Weighted clusters for a compass-type model on the J₁–J₂ triangular lattice, K = (1, 0.2)

Spins 1/2 with Pauli matrices σ = (X, Y, Z) sit on the infinite J₁–J₂ triangular lattice. Its 2D cell has one site (A), and A(1,0) is A shifted by (1,0) cells. Each cell's six bonds form two symmetry classes:
class 1, K₁ = 1: x-bonds A–A(1,0), A–A(0,1), A–A(1,−1) (first neighbours, making a connected net)
class 2, K₂ = 0.2: y-bonds A–A(1,1), A–A(2,−1), A–A(1,−2) (second neighbours, making separate nets)
H = Σ K σᵞᵢσᵞⱼ counts each bond once. Here γ is the bond's own axis. Bound the ground-state energy per site, e.

Bounds are rounded outwards (lower ones down, upper ones up), and a tiny safety margin can shift even round values. Unless stated otherwise, gaps and percentages come from the printed numbers.

Let k₁, k₂ be the means of ⟨σᵞσᵞ⟩ over each class. Then e = 3k₁ + 0.6 k₂. A site's half of its bonds splits by axis into anticommuting sums, with norms (3, 0.6) at A. Their squares add, so e ≥ −√(3² + 0.6²) ≥ −3.0595.

Any state bounds e from above. These repeat a unit along the given cell vectors, perhaps with commuting or disjoint gates on top, so that interval arithmetic can evaluate them on the infinite lattice.
optimized unit | repeated by | e ≤
six unentangled spins | (3,−3) (1,1) | −1.0666
six spins with 36 commuting gates exp(−iθSᶻSᶻ), one a bond, in local axes | (3,−3) (1,1) | −1.0729
one 15-site cluster | (3,−3) (1,4) | −1.0707
one 15-site cluster joined by three 4-site gates | (3,−3) (1,4) | −1.0717

For Anderson's cluster bound, spread one cell's total couplings, 3 for k₁ and 0.6 for k₂, over the matching terms in a cluster, to make an operator W. Averaged over its symmetry copies, ⟨W⟩ = e in the ground state, so e ≥ λ for its lowest eigenvalue λ. The weights can be tuned, and other terms added with weights that cancel over equivalent places, since neither changes that average. These are six of 50 clusters tried with tuned weights, each the best trade-off of bound and simplicity in its size range, except II, picked as a weaker contrast:
I, A with four of its twelve neighbours: A, A(−1,0), A(0,−1), A(−1,1), A(1,0)
II, a class-2 triangle with three of its 22 neighbours: A, A(1,1), A(−1,2), A(1,0), A(−1,1), A(0,2)
III, A with six of its twelve neighbours: A, A(1,0), A(−1,0), A(0,1), A(0,−1), A(1,−1), A(−1,1)
IV, A with eight of its twelve neighbours: A, A(−1,0), A(0,−1), A(−1,1), A(1,0), A(0,1), A(1,−1), A(−1,−1), A(−2,1)
V, a square with seven of its 23 neighbours: A, A(1,0), A(0,2), A(−1,2), A(0,1), A(1,1), A(−1,1), A(−1,0), A(2,0), A(1,2), A(−2,2)
VI, A with its twelve neighbours: A, A(1,0), A(−1,0), A(0,1), A(0,−1), A(1,−1), A(−1,1), A(1,1), A(−1,−1), A(2,−1), A(−2,1), A(1,−2), A(−1,2)

The table has certified lower bounds on e, with the number of free weights in brackets. The gap is from a row's best bound to the best trial state's energy, relative to that energy's magnitude, 1.0729.
cluster | sites | bonds by class | equal weights | tuned weights | added pair terms | added four-site terms | gap | seconds
I | 5 | 6+3 | −2.0325 | −1.1472 (4) | −1.1472 (12) | −1.1471 (21) | 6.9% | 0.1
II | 6 | 6+6 | −3.0144 | none free | none free | none free | 181% | 0.1
III | 7 | 12+6 | −1.5343 | −1.1319 (1) | −1.1319 (3) | −1.1319 (6) | 5.5% | 0.3
IV | 9 | 16+9 | −1.5305 | −1.1269 (13) | −1.1228 (51) | not run | 4.7% | 2
V | 11 | 20+12 | −1.3003 | −1.1208 (8) | −1.1137 (36) | not run | 3.8% | 2
VI | 13 | 24+18 | −1.5214 | −1.1138 (4) | −1.1037 (15) | not run | 2.9% | 10
On VI, tuned weights close 91% of the gap from −1.5214 and added pair terms 2.3%. The 5 sites of I beat the 6 of II by 1.8673.

Number the sites of V from 1 to 11. Each row's terms share its weight evenly.
for | terms | equal weight | mean in a ground state of that W | tuned weight
k₁ | 1–2, 3–4 | 0.3 | −0.351 | 0.2255
k₁ | 1–5, 2–5, 3–5, 4–5 | 0.6 | −0.319 | 0.7608
k₁ | 1–7, 2–6, 3–6, 4–7 | 0.6 | 0.320 | 0.7744
k₁ | 1–8, 2–9, 3–10, 4–11 | 0.6 | −0.497 | 0.4567
k₁ | 5–6, 5–7 | 0.3 | −0.991 | 0.33
k₁ | 6–9, 6–10, 7–8, 7–11 | 0.6 | −0.812 | 0.4526
k₂ | 1–4, 2–3 | 0.1 | −0.627 | 0.1266
k₂ | 1–6, 2–7, 3–7, 4–6 | 0.2 | −0.026 | 0.2709
k₂ | 5–8, 5–9, 5–10, 5–11 | 0.2 | −0.043 | 0.1424
k₂ | 8–11, 9–10 | 0.1 | −0.361 | 0.0601
Equal weights let k₁ be −0.991 on 5–6 but 0.320 on the equivalent 1–7. Tuning gives these two terms the weights 0.17 and 0.19, and both means become −0.330 in a mixture of the tuned W's lowest states. With these rounded weights, interval Cholesky factorization proves W ≥ −1.1208, so e ≥ −1.1208.

That optimum still tells apart operators that the lattice makes equivalent. Added terms equalize the sets (a) and (b) in turn, each the best of up to four tried, using six of the 28 further free weights.
set | added terms | mean just before its turn | weight
(a) | X₂X₃, X₁X₄ | 0.820 | 0.016
(a) | X₁X₆, X₄X₆, X₂X₇, X₃X₇ | 0.818 | 0.014
(a) | X₅X₉, X₅X₁₀, X₅X₈, X₅X₁₁ | 0.666 | −0.033
(a) | X₉X₁₀, X₈X₁₁ | 0.750 | 0.003
(b) | Z₂Z₃, Z₁Z₄ | 0.323 | 0.006
(b) | Z₁Z₆, Z₄Z₆, Z₂Z₇, Z₃Z₇ | 0.331 | 0.022
(b) | Z₅Z₉, Z₅Z₁₀, Z₅Z₈, Z₅Z₁₁ | 0.208 | −0.035
(b) | Z₉Z₁₀, Z₈Z₁₁ | 0.233 | 0.007
The ten earlier weights are now 0.279, 0.894, 0.714, 0.391, 0.343, 0.379, 0.121, 0.243, 0.173, 0.063. With this rounding, W ≥ −1.1147, so e ≥ −1.1147, a gain of 0.0061. With unrounded weights, the two steps bring 72% and 28% of the gain. The table's −1.1137 comes from a separate certificate, with all 36 free weights tuned to seven decimals.

The best lower bound is the table's entry for VI with added pair terms, whose certificate isn't printed. So −1.1037 ≤ e ≤ −1.0729, which is 0.0063 to 0.0371 below the unentangled state's −1.0666. Diagonalizing 16 sites with periods (4,−4) (1,3) gives an uncertified −1.0375, which the upper bound rules out for the infinite lattice.
uncertified mean | optimum of cluster VI | best trial state | difference × coefficient in e
k₁ | −0.3299 | −0.3314 | −0.0045
k₂ | −0.1900 | −0.1312 | 0.0353
The last column adds up to 0.0308, which is cluster VI's gap.

Retuning cluster V, without added terms, at other values of K₂ gives these bounds, beside its uncertified means:
K₂ | e ≥ | k₁ | k₂
−0.4 | −1.5955 | −0.27 | 0.66
−0.2 | −1.2594 | −0.32 | 0.48
0 | −1.0001 | −0.33 | 0.004
0.4 | −1.2604 | −0.32 | −0.24
0.6 | −1.4134 | −0.31 | −0.26
1 | −1.7498 | −0.29 | −0.29
Used as a trial state at another K₂, the original ground state has energy e + (3k₂)(K₂ − 0.2), which can't be below that row's bound. Since e ≤ −1.0729, K₂ = 1 gives k₂ ≥ (−1.7498 + 1.0729)/2.4 ≥ −0.283 and K₂ = 0 gives k₂ ≤ (−1.0001 + 1.0729)/(−0.6) ≤ −0.121.